Quantum Max Cut on an open chain of 6

On 6 qubits, hᵢⱼ = (1 − SWAPᵢⱼ)/2 projects on a singlet. Bound the top eigenvalue λ of Σ hᵢⱼ over the 5 edges 1–2, 2–3, 3–4, 4–5, 5–6.

Bounds are rounded outwards (lower ones down, upper ones up). Percentages come from the printed bounds, and the share of λ that the matching achieves is rounded down.

Any state's score bounds λ from below. A maximum cut, {1,3,5} | {2,4,6}, takes every edge, and scores 5/2 as a product state. Singlets on the matching 1–2, 3–4, 5–6 leave 1/4 on the other edges, and score 3 + 2/4 = 3.5.

From above, a star of d edges has Σh ≤ (d+1)/2, so the positive parts of 2⟨h⟩ − 1 form a fractional matching. Its dual, yᵢ + yⱼ ≥ 1 with y = 1 on {1,3,5} (0 elsewhere), gives λ ≤ (5 + 3)/2 = 4.

Squares of Hermitian operators are nonnegative, and expand by h² = h and {hᵢⱼ, hᵢₖ} = (hᵢⱼ + hᵢₖ − hⱼₖ)/2. Images are under (1 6)(2 5)(3 4).
  (9 − 7h₁₂ − 4h₂₃)² = 81 − 63h₁₂ − 42h₂₃ − 14h₁₃, weight 2, 2 images
  (9 − 4h₂₃ − 7h₃₄)² = 81 − 42h₂₃ − 63h₃₄ − 14h₂₄, weight 1, 2 images
The weighted sum is ≥ 0, with constant 2×2×81 + 2×81 = 486. Dropping non-edges, each coefficient of −h should reach 126:
  1–2, 5–6: 2×63 = 126
  2–3, 4–5: 2×42 + 42 = 126
  3–4: 2×63 = 126
So λ ≤ 486/126 < 3.8572.

Diagonalization certifies 3.74357 ≤ λ ≤ 3.74358. Measured from the lower end, the stars are 6.8% off and these squares 3.0%. At level k of a hierarchy, a semidefinite program finds the best sum of squares of degree-k polynomials in Paulis or swaps:
  Pauli level 1 (9 moments): λ ≤ 5.0001, 34% off
  swap level 1 (36 moments): λ ≤ 3.74386, 0.0077% off
  Pauli level 2 (36 moments): λ ≤ 3.74358, <0.001% off
  swap level 2 (47 moments, 0.1 s): λ ≤ 3.74358, <0.001% off

Total spin 3 scores 0. For each lower total spin S, the top eigenvalue, and its bound from swap level 1 with ⟨hS²⟩ = S(S+1)⟨h⟩ imposed:
  S = 2, irrep [5,1], dimension 6 − 1 = 5: x/2 ≈ 1.866, where x² − 4x + 1 = 0; bound 1.867
  S = 1, irrep [4,2], dimension 15 − 6 = 9: 3.252; bound 3.267
  S = 0, irrep [3,3], dimension 20 − 15 = 5: x/2 ≈ 3.744, where x⁴ − 16x³ + 84x² − 164x + 92 = 0; bound 3.744
Only S = 0 has a bound reaching λ.

By the printed squares alone, the matching achieves 3.5/3.8572 ≥ 90.7% of λ.